He⁺ in a spherical cavity: local-energy bounds

In atomic units, H = −½∇² − 2/r acts in the 3D continuum region r < 10, with ψ = 0 at r = 10. Bound E, the second level with ℓ = 3, from both sides. Levels are counted within that sector.

Bounds, including intermediate ones, are rounded outwards (lower ones down, upper ones up). Gaps and shortfalls come from the printed numbers.

Removing the wall at r = 10 lowers every level, to the Coulomb level n = 3 + 2 = 5, so E ≥ −2²/(2·5²) = −0.08000. A share 0.48 of the kinetic energy holds −2/r above its level n = 4, −0.125/0.48. The other 0.52 sees the empty cavity, whose second level exceeds 0.5425, so E ≥ 0.52·0.5425 − 0.125/0.48 ≥ 0.02168. The tangent 2/r ≤ (33/8)/r² + 8/33 turns the empty cavity's Bessel order 7/2 into 2. That function's second positive zero exceeds 8.417, so E ≥ 8.417²/200 − 8/33 ≥ 0.1118.

Put r = 10x and write the radial function as r³ f(x). On 0 < x < 1,
  Hf = [−x f″ − 8f′ − 40f]/(200x).
The boundary condition is f(1) = 0. Any such f with one simple node and a bounded local energy e = Hf/f is the second eigenfunction of H − e, with eigenvalue 0, so E lies between the extremes of e. The node is put at x = 3/5. For e to stay finite, f needs f′(0) = −5f(0) (the cusp), f″(1) = −8f′(1) and f″(3/5) = −(40/3)f′(3/5).

Degree 5 allows:
  f = (1 − x)(3 − 5x)(441 − 1029x + 811x² − 215x³) = 1323 − 6615x + 12870x² − 12278x³ + 5775x⁴ − 1075x⁵,
  f′ = −6615 + 25740x − 36834x² + 23100x³ − 5375x⁴,
  f″ = 25740 − 73668x + 69300x² − 21500x³,
  200x·Hf = 32940x − 146460x² + 237020x³ − 166500x⁴ + 43000x⁵,
  e = (549 − 977x + 430x²)/(4410 − 10290x + 8110x² − 2150x³).
Expand both polynomials in x^j(1 − x)^(3 − j):
j | numerator | denominator | ratio
0 | 549 | 4410 | 0.124
1 | 670 | 2940 | 0.228
2 | 123 | 760 | 0.162
3 | 2 | 80 | 0.025
The denominators are positive, so f has no other zero and e is a weighted mean of the ratios. Rows 3 and 1 prove 0.025 ≤ E ≤ 0.228. Subdivision sharpens that to 0.025 ≤ E ≤ 0.172, with e least at x = 1.

Degree 8 does better:
  f = (1 − x)(3 − 5x)(639 − 1491x + 935x² + 455x³ − 883x⁴ + 432x⁵ − 75x⁶) = 1917 − 9585x + 17928x² − 13570x³ − 1614x⁴ + 10635x⁵ − 8096x⁶ + 2760x⁷ − 375x⁸,
  f′ = −9585 + 35856x − 40710x² − 6456x³ + 53175x⁴ − 48576x⁵ + 19320x⁶ − 3000x⁷,
  f″ = 35856 − 81420x − 19368x² + 212700x³ − 242880x⁴ + 115920x⁵ − 21000x⁶,
  200x·Hf = 60696x − 310020x² + 613816x³ − 573540x⁴ + 206088x⁵ + 53360x⁶ − 65400x⁷ + 15000x⁸,
  e = (5058 − 12347x + 9796x² − 1094x³ − 2070x⁴ + 750x⁵)/(31950 − 74550x + 46750x² + 22750x³ − 44150x⁴ + 21600x⁵ − 3750x⁶).
Expand both polynomials in x^j(1 − x)^(6 − j):
j | numerator | denominator | ratio
0 | 5058 | 31950 | 0.15831
1 | 18001 | 117150 | 0.15366
2 | 23931 | 153250 | 0.15616
3 | 15780 | 103250 | 0.15283
4 | 5824 | 38350 | 0.15186
5 | 1125 | 7500 | 0.15000
6 | 93 | 600 | 0.15500
Rows 5 and 0 prove 0.15000 ≤ E ≤ 0.15831. Subdivision sharpens that to 0.15201 ≤ E ≤ 0.15831, with e least near x = 0.86.

The next level in the sector is Δ ≈ 0.349 higher. Polynomials that share a numerical solution's node, near x = 0.6009, are fitted to flatten e about its energy. Checked exactly, they give:
degree | lower | upper | gap/Δ | seconds
7 | 0.1500 | 0.1582 | 0.023 | 0.01
9 | 0.15370 | 0.15386 | 4.6e-4 | 0.02
11 | 0.1537817 | 0.1537836 | 5.4e-6 | 0.05
13 | 0.153782693 | 0.153782705 | 3.4e-8 | 0.03

At E ≈ 0.153783 the eigenfunction's series begins 1 − 5x + 9.40x² − 7.41x³ + 0.164x⁴ + 3.69x⁵, and f/1917 begins 1 − 5x + 9.35x² − 7.08x³ − 0.842x⁴ + 5.55x⁵. The printed f of degree 8 has ⟨r⟩ ≈ 5.822, against 5.820 for the eigenfunction (both uncertified). Its bounds are 0.018 Δ apart, while its mean energy is only 2.8e-6 Δ below E (from unrounded values). With the node held at 3/5, the fit of degree 13 gives only 0.1520 ≤ E ≤ 0.1553, a gap of 0.0095 Δ. The comparison bounds fall short of the best upper bound by 0.67 Δ (free atom), 0.38 Δ (shared kinetic energy) and 0.12 Δ (inverse-square tangent).

Local-energy bounds on the lowest level at four values of ℓ:
ℓ | lower | upper
0 | −2.00001 | −1.99999
1 | −0.49998 | −0.49997
2 | −0.21588 | −0.21587
3 | −0.08001 | −0.07999
So E lies above the lowest levels of ℓ = 0, 1, 2 and 3.